A ladder of bounds on the lowest ¹A₁, ³A₁ and ³E levels of He₄⁶⁺ (tall pyramid, R = 1.25 bohr)

Two electrons move in the continuum around fixed nuclei: He(2), He(3) and He(4) form an equilateral triangle of side R, and He(1) is 3R/2 from each of them, where R = 1.25. In atomic units Ĥ = h₁ + h₂ + 1/r₁₂, with h = −∇²/2 − 2/r_He(1) − 2/r_He(2) − 2/r_He(3) − 2/r_He(4). Energies omit the nuclear repulsion, 3·4/1.25 + 3·4/1.875 = 16. The point group is C3v, with He(1) at (0, 0, 1.30), He(2) at (0.72, 0, −0.43), He(3) at (−0.36, 0.63, −0.43) and He(4) at (−0.36, −0.63, −0.43). In each of the sectors ¹A₁ (totally symmetric), ³A₁ and ³E (transforming like x), the levels are E₀ ≤ E₁ ≤ …, with each multiplet counted once. Enclose E₀.

Bounds are rounded outwards (lower ones and ρ down, upper ones up). Percentage gaps come from the printed numbers.

The simplest bound unites the centres. With the hydrogen-like g_A = −∇²/2 − 8/r_A, h = (1/4)g_He(1) + (1/4)g_He(2) + (1/4)g_He(3) + (1/4)g_He(4), so dropping the repulsion and filling each g's shells gives at least −64 for singlets (1s²) and −40 for triplets (1s 2s). The states of h below −1.68 are counted by the eigenvalues above 1 of its Birman–Schwinger kernel. Expanding that in 2024 Sturmians, with a bound on the rest, shows that eigenvalue number 27 is at most 0.967, so there are only 26: 9×a₁ + 8×e + a₂. Gaussian orbitals |i⟩ approximate those, and 3×a₁ + 2×e more allow for correlation. Bounds on their residuals prove h ≥ Σ eᵢ|i⟩⟨i| − 1.68(1 − P), where P projects on all 33. These are the main ones used below, with their radius about the centre of charge, their mean inverse distance from each kind of centre (which shows where they sit) and their e:

orbital | √⟨r²⟩ | ⟨1/r_He(1)⟩ | ⟨1/r_He(2)⟩ | e
1a₁ | 0.912 | 0.60 | 1.33 | −7.116
1e | 1.12 | 0.54 | 1.29 | −5.353
2a₁ | 1.34 | 1.89 | 0.65 | −5.244
3a₁ | 1.52 | 0.88 | 0.77 | −3.710
4a₁ | 1.8 | 0.54 | 0.69 | −3.271
2e | 1.7 | 0.67 | 0.70 | −3.216
3e | 1.8 | 0.55 | 0.68 | −2.990
5a₁ | 2.3 | 0.64 | 0.53 | −2.595

¹A₁ has 12·13/2 (a₁⊗a₁) + 10·11/2 (e⊗e) + 1·2/2 (a₂⊗a₂) = 134 configurations. ³A₁ has 12·11/2 (a₁⊗a₁) + 10·9/2 (e⊗e) = 111 configurations. ³E has 12·10 (a₁⊗e) + 10·9/2 (e⊗e) + 10·1 (e⊗a₂) = 175 configurations. Without repulsion a configuration has its bare energy, the sum of its e. A state with an electron outside P is only known to lie above −7.116 − 1.68 = −8.796, a ceiling on every bound from these orbitals. Bazley's projection restores part of the repulsion: by Cauchy–Schwarz, 1/r₁₂ is at least the operator that is (Q r₁₂ Q)⁻¹ on a set Q of configurations and 0 elsewhere, so that replacement lowers every level.

Alone in Q, a configuration is lifted by 1/⟨r₁₂⟩, which is less than its true ⟨1/r₁₂⟩, while the others stay at their bare energies. The lowest few are:

sector | configuration | bare | ⟨r₁₂⟩ | bare + 1/⟨r₁₂⟩ | ⟨1/r₁₂⟩
¹A₁ | (1a₁)² | −7.116 − 7.116 = −14.232 | 1.097 | −13.32 | 1.18
¹A₁ | 1a₁ 2a₁ | −7.116 − 5.244 = −12.360 | 1.632 | −11.75 | 0.758
¹A₁ | 1a₁ 3a₁ | −7.116 − 3.710 = −10.826 | 1.522 | −10.17 | 0.883
¹A₁ | (1e)² | −5.353 − 5.353 = −10.706 | 1.251 | −9.91 | 1.19
³A₁ | 1a₁ 2a₁ | −7.116 − 5.244 = −12.360 | 1.789 | −11.80 | 0.623
³A₁ | 1a₁ 3a₁ | −7.116 − 3.710 = −10.826 | 1.652 | −10.22 | 0.707
³A₁ | 1a₁ 4a₁ | −7.116 − 3.271 = −10.387 | 1.886 | −9.86 | 0.617
³A₁ | 1a₁ 5a₁ | −7.116 − 2.595 = −9.711 | 2.356 | −9.29 | 0.512
³E | 1a₁ 1e | −7.116 − 5.353 = −12.469 | 1.454 | −11.78 | 0.779
³E | 1e 2a₁ | −5.353 − 5.244 = −10.597 | 1.851 | −10.06 | 0.604
³E | 1a₁ 2e | −7.116 − 3.216 = −10.332 | 1.837 | −9.79 | 0.634
³E | 1a₁ 3e | −7.116 − 2.990 = −10.106 | 1.840 | −9.56 | 0.635

With Q made of all configurations of the lowest orbitals (29 s in all), each sector's first two levels are bounded as follows:

orbitals | size of Q in ¹A₁ | E₀ ≥ | E₁ ≥ | size of Q in ³A₁ | E₀ ≥ | E₁ ≥ | size of Q in ³E | E₀ ≥ | E₁ ≥
1 | 1 | −13.321 | −12.360 | 0 | −12.360 | −10.826 | 0 | −12.469 | −10.597
3 | 2 | −13.276 | −12.360 | 0 | −12.360 | −10.826 | 1 | −11.782 | −10.597
4 | 4 | −13.268 | −11.725 | 1 | −11.802 | −10.826 | 2 | −11.781 | −10.332
5 | 7 | −13.259 | −11.714 | 3 | −11.784 | −10.387 | 3 | −11.780 | −10.332
8 | 13 | −13.238 | −11.705 | 7 | −11.781 | −10.207 | 9 | −11.762 | −10.106
13 | 25 | −13.229 | −11.688 | 16 | −11.770 | −10.198 | 26 | −11.751 | −10.031
19 | 49 | −13.225 | −11.687 | 36 | −11.768 | −10.182 | 57 | −11.747 | −10.031
26 | 82 | −13.220 | −11.685 | 64 | −11.767 | −10.180 | 108 | −11.743 | −10.029
28 | 103 | −13.203 | −11.680 | 83 | −11.763 | −10.169 | 124 | −11.737 | −10.027
33 | 134 | −13.194 | −11.675 | 111 | −11.762 | −10.160 | 175 | −11.730 | −10.022

For a normalized ψ of K symmetrized correlated Gaussians, λ = ⟨Ĥ⟩ is an upper bound and r = (Ĥ − λ)ψ is the residual. If λ < ρ ≤ E₁, then (Ĥ − E₀)(Ĥ − ρ) ≥ 0, which gives Temple's E₀ ≥ λ − ‖r‖²/(ρ − λ). Even with half its kinetic energy, h is certified to stay above −9.4. So with T the electrons' kinetic energy and any s > 0, Ĥ + c ≥ (T + s)/2 for c = 18.8 + s/2. Dividing the product by Ĥ + c discounts the residual's short wavelengths, and gives the weighted bound E₀ ≥ λ − μ(ρ + c)/(ρ − λ) for a certified μ ≥ 2⟨r|(T + s)⁻¹|r⟩. Both norms are rounded up far enough to cover the rounding of λ.

¹A₁ has ρ = −11.675, s = 2 and c = 19.8:

K | λ | ‖r‖² | μ | Temple's bound | weighted bound | seconds
2 | −13.039 | 8.50 | 0.192 | −19.28 | −14.183 | 0.2
4 | −13.094 | 6.03 | 0.0915 | −17.35 | −13.618 | 0.3
8 | −13.120 | 4.57 | 0.0309 | −16.29 | −13.294 | 0.7
16 | −13.1313 | 1.85 | 0.00570 | −14.41 | −13.1632 | 1.6
32 | −13.13329 | 1.29 | 0.00108 | −14.018 | −13.13931 | 4.4
64 | −13.133638 | 0.440 | 9.63×10⁻⁵ | −13.436 | −13.134175 | 14
128 | −13.1336677 | 0.152 | 1.20×10⁻⁵ | −13.238 | −13.1337346 | 51

In the last row ρ − λ = 1.4586677, so the weighted bound subtracts 1.20×10⁻⁵·8.125/1.4586677 ≤ 0.0000669.

³A₁ has ρ = −10.16, s = 5 and c = 21.3:

K | λ | ‖r‖² | μ | Temple's bound | weighted bound | seconds
2 | −11.479 | 10.6 | 0.420 | −19.52 | −15.027 | 0.1
4 | −11.673 | 7.71 | 0.121 | −16.77 | −12.564 | 0.3
8 | −11.727 | 5.11 | 0.0349 | −14.99 | −11.976 | 0.7
16 | −11.7419 | 2.56 | 0.00750 | −13.37 | −11.7948 | 1.6
32 | −11.74508 | 1.11 | 0.00124 | −12.446 | −11.75380 | 4.4
64 | −11.74557 | 0.567 | 0.000172 | −12.104 | −11.74678 | 14
128 | −11.745634 | 0.212 | 2.01×10⁻⁵ | −11.880 | −11.745776 | 50

In the last row ρ − λ = 1.585634, so the weighted bound subtracts 2.01×10⁻⁵·11.14/1.585634 ≤ 0.000142.

³E has ρ = −10.022, s = 5 and c = 21.3:

K | λ | ‖r‖² | μ | Temple's bound | weighted bound | seconds
2 | −11.565 | 10.2 | 0.212 | −18.18 | −13.115 | 0.1
4 | −11.643 | 6.98 | 0.0813 | −15.95 | −12.209 | 0.3
8 | −11.684 | 4.14 | 0.0281 | −14.18 | −11.875 | 0.6
16 | −11.6955 | 2.43 | 0.00745 | −13.15 | −11.7458 | 1.4
32 | −11.69843 | 1.18 | 0.00145 | −12.403 | −11.70819 | 3.7
64 | −11.69897 | 0.653 | 0.000230 | −12.089 | −11.70052 | 13
128 | −11.699054 | 0.218 | 3.73×10⁻⁵ | −11.830 | −11.699305 | 47

In the last row ρ − λ = 1.677054, so the weighted bound subtracts 3.73×10⁻⁵·11.278/1.677054 ≤ 0.000251.

Here are the lower bounds together. In brackets is each one's gap to the best upper bound, relative to the ionization energy (the ion's ground energy, from a separate trial function, less this level's upper bound: −7.112 + 13.133 = 6.021 for ¹A₁, −7.112 + 11.745 = 4.633 for ³A₁, −7.112 + 11.699 = 4.587 for ³E).

method | ¹A₁ | ³A₁ | ³E
united centres | −64 (845%) | −40 (610%) | −40 (617%)
bare | −14.232 (18%) | −12.360 (13%) | −12.469 (17%)
Bazley, one configuration | −13.321 (3.1%) | −11.802 (1.2%) | −11.782 (1.8%)
Bazley, 33 orbitals | −13.194 (1.0%) | −11.762 (0.35%) | −11.730 (0.67%)
Temple | −13.238 (1.7%) | −11.880 (2.9%) | −11.830 (2.9%)
weighted | −13.1337346 (0.0011%) | −11.745776 (0.0031%) | −11.699305 (0.0055%)
E₀ ∈ | [−13.1337346, −13.1336677] | [−11.745776, −11.745634] | [−11.699305, −11.699054]

³A₁ − ¹A₁ is in [1.3878917, 1.3881006], and the first row whose bound on ³A₁ proves that order is "bare". ³E − ¹A₁ is in [1.4343627, 1.4346806], and the first row whose bound on ³E proves that order is "bare". Adding 16 for the centres puts ¹A₁ above 2.866, at least 6.866 above separated ground-state He⁺ + He⁺ + He²⁺ + He²⁺ (−2 − 2 = −4). Adding 16 for the centres puts ³A₁ above 4.254, at least 8.254 above separated ground-state He⁺ + He⁺ + He²⁺ + He²⁺. The lowest triplet is ³A₁, as the same methods give ³E ≥ −11.699305 and ³A₂ ≥ −9.997. The last trial functions have these means, which are not bounds (Σ runs over the electrons, and equivalent centres are averaged):

state | kinetic energy | r₁₂ | 1/r₁₂ | Σ1/r_He(1) | Σ1/r_He(2)
¹A₁ | 3.823 | 1.23 | 1.013 | 1.245 | 2.580
³A₁ | 4.429 | 1.86 | 0.594 | 2.538 | 1.949
³E | 5.225 | 1.52 | 0.743 | 1.147 | 2.562